Building the Kantorovich potential of three electrons on 9 sites of a square lattice

A finite lattice model has three electrons, at most one per site. The sites are A (1,0), B (2,0), C (3,0), D (1,1), E (2,1), F (0,2), G (1,2), H (2,2), J (3,2):

    A B C
    D E
  F G H J

The Coulomb pair energy 36/r is rounded to w = 36, 25, 18, 16, 13, 12, 10 at squared distances r² = 1, 2, 4, 5, 8, 9, 13. The mean occupations are ρ = A 0.1, B 0.2, C 0.1, D 0.3, E 0.4, F 0.2, G 0.4, H 0.9, J 0.4. A plan is a mixture of configurations (lists of occupied sites) with these means, and V is the least mean repulsion of any plan. No quantum state with these occupations has less.

The pair energies are
   B  C  D  E  F  G  H  J
A 36 18 36 25 16 18 16 13
B    36 25 36 13 16 18 16
C       16 25 10 13 16 18
D          36 25 36 25 16
E             16 25 36 25
F                36 18 12
G                   36 18
H                      36

Given any potential u on the sites, call a configuration's repulsion minus its sum of u its net energy. If c is the lowest of the 84 net energies, averaging gives V ≥ c + Σ u_i ρ_i. Start from u = 0. The lowest configuration is CFJ, so V ≥ c = 10 + 18 + 12 = 40.

If every lowest configuration has at most k electrons in a set S, but ρ(S) > k, raising u on S by δ gains δ(ρ(S) − k), until a fuller configuration ties. Each step scans many sets for an S with a large gain. It lists the configurations that are lowest, then one that ties with them soonest and its present net energy. A site written twice counts double, and is raised by 2δ.
1. S = DEGHJ has ρ = 2.4 but gets 1 from CFJ. AGJ has 2 there, at 49, so δ = 9. Now u = (0, 0, 0, 9, 9, 0, 9, 9, 9), c = 31, V ≥ 52.6.
2. S = DEGH has ρ = 2 but gets at most 1 from AGJ, CFJ, CGJ. CDH has 2 there, at 57 − 9 − 9 = 39, so δ = 8. Now u = (0, 0, 0, 17, 17, 0, 17, 17, 9), c = 23, V ≥ 60.6.
3. S = ABEH has ρ = 1.6 but gets at most 1 from AGJ, CDH, CGJ. BFH has 2 there, at 49 − 17 = 32, so δ = 9. Now u = (9, 9, 0, 17, 26, 0, 17, 26, 9), c = 14, V ≥ 66.
4. S = DFGHJ has ρ = 2.2 but gets 2 from AGJ, BFH, CDH. DFH has 3 there, at 68 − 17 − 26 = 25, so δ = 11. Now u = (9, 9, 0, 28, 26, 11, 28, 37, 20), c = −8, V ≥ 68.2.
5. S = EGH has ρ = 1.7 but gets 1 from AGJ, BFH, CDH, DFH, DHJ. EGJ has 2 there, at 68 − 26 − 28 − 20 = −6, so δ = 2. Now u = (9, 9, 0, 28, 28, 11, 30, 39, 20), c = −10, V ≥ 69.6.
6. S = ABCEHJ has ρ = 2.1 but gets at most 2 from AGJ, BFH, CDH, DFH, DHJ, EGJ. AHJ has 3 there, at 65 − 9 − 39 − 20 = −3, so δ = 7. Now u = (16, 16, 7, 28, 35, 11, 30, 46, 27), c = −24, V ≥ 70.3.
7. S = EH has ρ = 1.3 but gets at most 1 from AGJ, AHJ, BFH, CDH, DHJ, EGJ. EFH has 2 there, at 70 − 35 − 11 − 46 = −22, so δ = 2. Now u = (16, 16, 7, 28, 37, 11, 30, 48, 27), c = −26, V ≥ 70.9.
8. S = GH has ρ = 1.3 but gets 1 from AHJ, BFH, CDH, DHJ, EFH, EGJ. AGH has 2 there, at 70 − 16 − 30 − 48 = −24, so δ = 2. Now u = (16, 16, 7, 28, 37, 11, 32, 50, 27), c = −28, V ≥ 71.5.
9. S = CEGHHJ has ρ = 3.1 but gets at most 3 from AGH, AHJ, BFH, BGH, CDH, DHJ, EFH, EGJ. CGH has 4 there, at 65 − 7 − 32 − 50 = −24, so δ = 4. Now u = (16, 16, 11, 28, 41, 11, 36, 58, 31), c = −40, V ≥ 71.9.
10. S = ABCDEEGHHJ has ρ = 4.1 but gets 4 from AGH, AHJ, BGH, CDH, CGH, DHJ, EFH, EGJ. AEH has 5 there, at 77 − 16 − 41 − 58 = −38, so δ = 2. Now u = (18, 18, 13, 30, 45, 11, 38, 62, 33), c = −48, V ≥ 72.1.

The lowest configurations can now be mixed into ρ, and such a plan attains the bound:
probability | configuration | repulsion | sum of u
0.3 | DHJ | 25 + 16 + 36 = 77 | 125
0.2 | BGH | 16 + 18 + 36 = 70 | 118
0.2 | EFH | 16 + 36 + 18 = 70 | 118
0.1 | AEH | 25 + 16 + 36 = 77 | 125
0.1 | CGH | 13 + 16 + 36 = 65 | 113
0.1 | EGJ | 25 + 25 + 18 = 68 | 116
Hence V = 0.3·77 + 0.2·70 + 0.2·70 + 0.1·77 + 0.1·65 + 0.1·68 = 72.1, which is 26.59 below the mean field, Σ_{i<j} w_ij ρ_i ρ_j = 98.69. Relative to that 26.59, the gap was 121% initially, 43% after step 2, 9.4% after step 5, 2.3% after step 8 and 0.75% after step 9.